Sturmian bounds for H₁₂¹¹⁺ as a 6-pointed star

Nuclei 1–6 (charge 1) are at height z = 0, 1 from the z axis, at azimuths 0°, 60°, …, 300°; nuclei 7–12 (charge 1) are at height z = 0, 1.5 from the z axis, at azimuths 30°, 90°, …, 330°. They are held fixed. An electron in ℝ³, at distances r₁, …, r₁₂ from them, has H = −½Δ − 1/r₁ − … − 1/r₁₂ in atomic units. We enclose its ground energy E.

Bounds are rounded outwards (lower ones down, upper ones up), and the ratios Mv/v up for E's lower bound and down for its upper one. Gaps and percentages of −E come from the printed bounds.

The point group D₆h makes the sites within {1–6} and {7–12} equivalent. The table gives the distances Rᵢⱼ, the potential of the other charges Zⱼ, and ⟨H⟩ (rounded up) in each nucleus's own 1s orbital. Distances, overlaps and matrices are shown rounded, but used unrounded.
site | to 1–6 | to 7–12 | Σ Zⱼ/Rᵢⱼ | 1s energy
1 | 1 (×2), 1.73 (×2), 2 | 0.807 (×2), 1.80 (×2), 2.42 (×2) | 8.07 | −6.90
7 | 0.807 (×2), 1.80 (×2), 2.42 (×2) | 1.5 (×2), 2.60 (×2), 3 | 6.85 | −6.16
Site 1 gives E ≤ −6.90, and merging all 12 units of charge gives E ≥ −72.

In the inner product of −½Δ + k²/2, k/rᵢ = Σₙ Pᵢₙ/n, where Pᵢₙ projects on the n² Sturmians of shell n about site i (hydrogen orbitals, all with exponent k). So H ≥ −k²/2 exactly when K = Σ ZᵢPᵢₙ/n is at most k (Birman–Schwinger). Past shell N, replacing 1/n by 1/(N+1) raises K and gives a lower bound on E, while replacing it by 0 gives an upper bound. As Σₙ Pᵢₙ = 1, either leaves a finite matrix.

For N = 1, K ≤ 6 + ½Σ ZᵢPᵢ₁, and that sum's nonzero eigenvalues are those of Mᵢⱼ = S(Rᵢⱼ)Zⱼ, with the overlap S(R) = (1+kR)e^(−kR). For a positive v, the top one lies between the least and greatest (Mv)ᵢ/vᵢ (Collatz–Wielandt). At k = 6.6, S(0.807) = 0.031, S(1) = 0.010, S(1.5) = 0.00055 and the rest are under 0.0005. Here are M, with its columns summed over equivalent sites, and a v:
M | 1–6 | 7–12 | v | Mv/v
1 | 1.021 | 0.062 | 1 | 1.083
7 | 0.062 | 1.001 | 1 | 1.063
So K ≤ 6 + 1.083/2 ≤ 6.6, and E ≥ −21.78.
For the upper bound, K ≥ Σ ZᵢPᵢ₁. At k = 2.45, S(0.807) = 0.412, S(1) = 0.298, S(1.5) = 0.119, S(1.73) = 0.075, S(1.80) = 0.065, S(2) = 0.044, S(2.42) = 0.019, S(2.60) = 0.013 and S(3) = 0.0054. Here are M, with its columns summed over equivalent sites, and a v:
M | 1–6 | 7–12 | v | Mv/v
1 | 1.790 | 0.992 | 3 | 2.451
7 | 0.992 | 1.268 | 2 | 2.755
So K reaches 2.451 ≥ 2.45, and E ≤ −3.00125.

For N = 2, K ≤ 4 + Σ Zᵢ(2Pᵢ₁/3 + Pᵢ₂/6). The ground state is positive, hence symmetric, which leaves 6 functions: the 1s, the 2s and the 2p that points away from the centroid, each summed over equivalent sites and divided by the root of their number. With w = kR, overlaps along a bond are e^(−w) times −2w²/3 (1s, 2s), 1+w−2w²/3+w³/3 (2s, 2s), 2w(1+w)/3 (1s, facing 2p), w(1+w−w²)/3 (2s, facing 2p), 1+w−w³/3 (parallel 2pσ) and 1+w+w²/3 (2pπ). At k = 5, let G be the Gram matrix, and d be 5 − 4 divided by 2Zᵢ/3 or Zᵢ/6. Then G ≤ diag(d) proves K ≤ k.
G | 1s on 1–6 | 2s on 1–6 | 2p on 1–6 | 1s on 7–12 | 2s on 7–12 | 2p on 7–12 | d
1s on 1–6 | 1.085 | −0.245 | −0.155 | 0.180 | −0.398 | −0.389 | 1.5
2s on 1–6 | −0.245 | 1.491 | 0.283 | −0.398 | 0.623 | 0.469 | 6
2p on 1–6 | −0.155 | 0.283 | 1.336 | 0.168 | −0.163 | 0.076 | 6
1s on 7–12 | 0.180 | −0.398 | 0.168 | 1.009 | −0.042 | −0.024 | 1.5
2s on 7–12 | −0.398 | 0.623 | −0.163 | −0.042 | 1.127 | 0.069 | 6
2p on 7–12 | −0.389 | 0.469 | 0.076 | −0.024 | 0.069 | 1.062 | 6
diag(d) − G has the positive pivots 0.415, 4.36, 4.57, 0.353, 4.05 and 4.07, so E ≥ −12.5.

More shells, with k tuned, give these bounds in interval arithmetic. Only functions invariant under D₆h are needed, as the ground state is positive.
N | functions | tail 12/(N+1) | lower | upper | gap/(−E) | time
1 | 2 | 6 | −21.4 | −3.1 | 209% | 50 ms
2 | 6 | 4 | −12.1 | −4.8 | 84% | 50 ms
3 | 14 | 3 | −9.70 | −6.48 | 37% | 30 ms
4 | 26 | 12/5 | −9.01 | −7.66 | 15% | 40 ms
6 | 68 | 12/7 | −8.77 | −8.58 | 2.2% | 50 ms
8 | 140 | 4/3 | −8.747 | −8.707 | 0.46% | 80 ms
12 | 406 | 12/13 | −8.7392 | −8.7312 | 0.092% | 0.4 s
16 | 888 | 12/17 | −8.7377 | −8.7341 | 0.041% | 1.8 s
20 | 1650 | 4/7 | −8.7371 | −8.7351 | 0.023% | 6.7 s
From N = 12 to 20 the gap falls like N^−2.7. The upper bound passes site 1's −6.90 by N = 4. An uncertified Ritz calculation in 552 Gaussians gives −8.7361.

A cut only misprices the weight beyond it. Here, uncertified, are the N = 20 trial state's weights ⟨Pᵢₙ⟩ in percent, the Gaussians' ⟨1/rᵢ⟩ = −∂E/∂Zᵢ, and the same derivative of the N = 2 lower bound.
site | n=1 | 2 | 3 | 4 | 5 | 6 | n>6 | ⟨1/rᵢ⟩ | at N=2
1 | 12.0 | 22.1 | 25.6 | 21.1 | 12.5 | 4.4 | 2.3 | 0.975 | 1.77
7 | 3.4 | 11.9 | 21.6 | 23.3 | 19.0 | 12.3 | 8.5 | 0.709 | 1.61
So ⟨−½Δ⟩ ≈ −8.736 + 6×0.975 + 6×0.709 ≈ 1.4. Cutting only some sites from 16 shells to 2 drops the lower bound from −8.738 to −10.24 for {7–12} (17% of −E) and −9.632 for {1–6} (10%).

Taking one nucleus away, with the others fixed, releases its repulsion less the rise in E:
removed | N | new E | repulsion lost | net energy released
1 | 9 | [−7.949, −7.925] | [8.0681, 8.0682] | [7.256, 7.283]
7 | 9 | [−8.125, −8.104] | [6.8499, 6.8500] | [6.216, 6.240]
Losing nucleus 1 provably releases most among these.